Flux 0 or π in the extended Hubbard model on the frustrated diamond chain

Spin-½ electrons move on an infinite one-dimensional lattice with sites A, B and C in each cell. Each cell's bonds, with the far end's cell offset in brackets, are of two types:
  α (sides): A–B, A–C, B–A(1), C–A(1)
  β (short diagonals): B–C
Coordination numbers are 4 for A, and 3 for B and C.

  H = Σ_bonds [−t T_ij + V n_i n_j] + Σ_sites U d_i,

with T_ij = Σ_σ (c†_iσ c_jσ + h.c.), n_i = n_i↑ + n_i↓ and d_i = n_i↑ n_i↓. Here t = 1, V = 1 and U = 8. In a second model t has the opposite sign on B–C, in every cell. Which has the lower ground-state energy per site e, at n = 1/3, 2/3, 1, 4/3 and 5/3 electrons per site?

Bounds are rounded outwards (lower ones down, upper ones up). Gaps come from the printed numbers.

Only the product of signs around a ring matters. The mean diagonal element of the k-th power of the matrix −t_ij sums closed walks of k steps. For k = 2 to 5 it is 10/3, −4, 22 and −140/3 in the first model, and 10/3, 4, 22 and 140/3 in the second, so rings of three sites tell them apart.

Lower bounds come from Anderson's argument. In a symmetry-averaged state equivalent terms have equal means, so one cell of H − μ Σ n_i has the same mean as any cluster operator h with the same total coefficient for each type of term. That mean is at least the lowest level of h over all particle numbers. The equivalent sites are B ~ C. In the second model the symmetries may change signs of c, so within a type a hopping on a reversed bond counts with a minus sign. The coefficients are optimized on the sites A0 B0 C0 A1, and then on A0 B0 C0 A1 B1 C1 A2 B2, in 5 s a point. Sites are named by position, so B1 is site B of cell 1. Upper bounds are from matrix-product states of bond dimension up to 56. The gap between the two is given relative to the energy that the upper bound gains over uncorrelated sites, filled at random so as to minimize just the on-site terms.

For the first model at n = 1, with sites numbered from 1 as listed, the coefficients on four sites, at μ = 5.54, round to
  h = −4(T_12 + T_13 + T_24 + T_34)/4 − T_23 + 8(d_1 + d_4)/2 + 16(d_2 + d_3)/2 + 4(n_1 n_2 + n_1 n_3 + n_2 n_4 + n_3 n_4)/4 + n_2 n_3 − 5.54(n_1 + n_4)/2 − 11.08(n_2 + n_3)/2.
With 0, 1, 2, … electrons the lowest levels are about 0.00, −7.40, −12.54, −13.476, −13.478, −10.67, −6.33, 1.30, 10.76. The proved minimum gives e ≥ [−13.4776 + 5.54 × 3]/3 ≥ 1.047.

For the second, the coefficients on four sites, at μ = 8, round to
  h = −4(T_12 + T_13 + T_24 + T_34)/4 + T_23 + 8(d_1 + d_4)/2 + 16(d_2 + d_3)/2 + 4(n_1 n_2 + n_1 n_3 + n_2 n_4 + n_3 n_4)/4 + n_2 n_3 − 8(n_1 + n_4)/2 − 16(n_2 + n_3)/2.
The levels are about 0.00, −9.00, −16.00, −19.21, −20.839, −20.05, −17.86, −12.00, −4.00. The proved minimum gives e ≥ [−20.8386 + 8 × 3]/3 ≥ 1.053.

The table's other lower bounds, including all those on 8 sites, come from separate certificates that are not shown. Unless stated otherwise, what follows uses the better lower bound in each row.
n | model | lower bound, 4 sites | lower bound, 8 sites | upper bound | uncorrelated sites | gap
1/3 | first | −0.943 | −0.860 | −0.819 | 0.185 | 4.1%
1/3 | second | −0.597 | −0.526 | −0.491 | 0.185 | 5.2%
2/3 | first | −0.660 | −0.571 | −0.542 | 0.741 | 2.3%
2/3 | second | −0.322 | −0.262 | −0.228 | 0.741 | 3.5%
1 | first | 1.047 | 1.205 | 1.233 | 1.667 | 6.5%
1 | second | 1.053 | 1.222 | 1.233 | 1.667 | 2.5%
4/3 | first | 4.543 | 4.655 | 4.677 | 5.630 | 2.3%
4/3 | second | 4.136 | 4.297 | 4.359 | 5.630 | 4.9%
5/3 | first | 8.968 | 9.013 | 9.028 | 9.963 | 1.6%
5/3 | second | 8.753 | 8.822 | 8.856 | 9.963 | 3.1%

The second energy minus the first lies, at
  n = 1/3: between −0.526 + 0.819 = 0.293 and −0.491 + 0.860 = 0.369, so the first model is lower.
  n = 2/3: between −0.262 + 0.542 = 0.28 and −0.228 + 0.571 = 0.343, so the first model is lower.
  n = 1: between 1.222 − 1.233 = −0.011 and 1.233 − 1.205 = 0.028, so these bounds do not decide. The trial energies agree as printed.
  n = 4/3: between 4.297 − 4.677 = −0.38 and 4.359 − 4.655 = −0.296, so the second model is lower.
  n = 5/3: between 8.822 − 9.028 = −0.206 and 8.856 − 9.013 = −0.157, so the second model is lower.
The 4-site bounds already decide n = 1/3, 2/3, 4/3 and 5/3. By continuity the two energies cross between n = 2/3 and 4/3.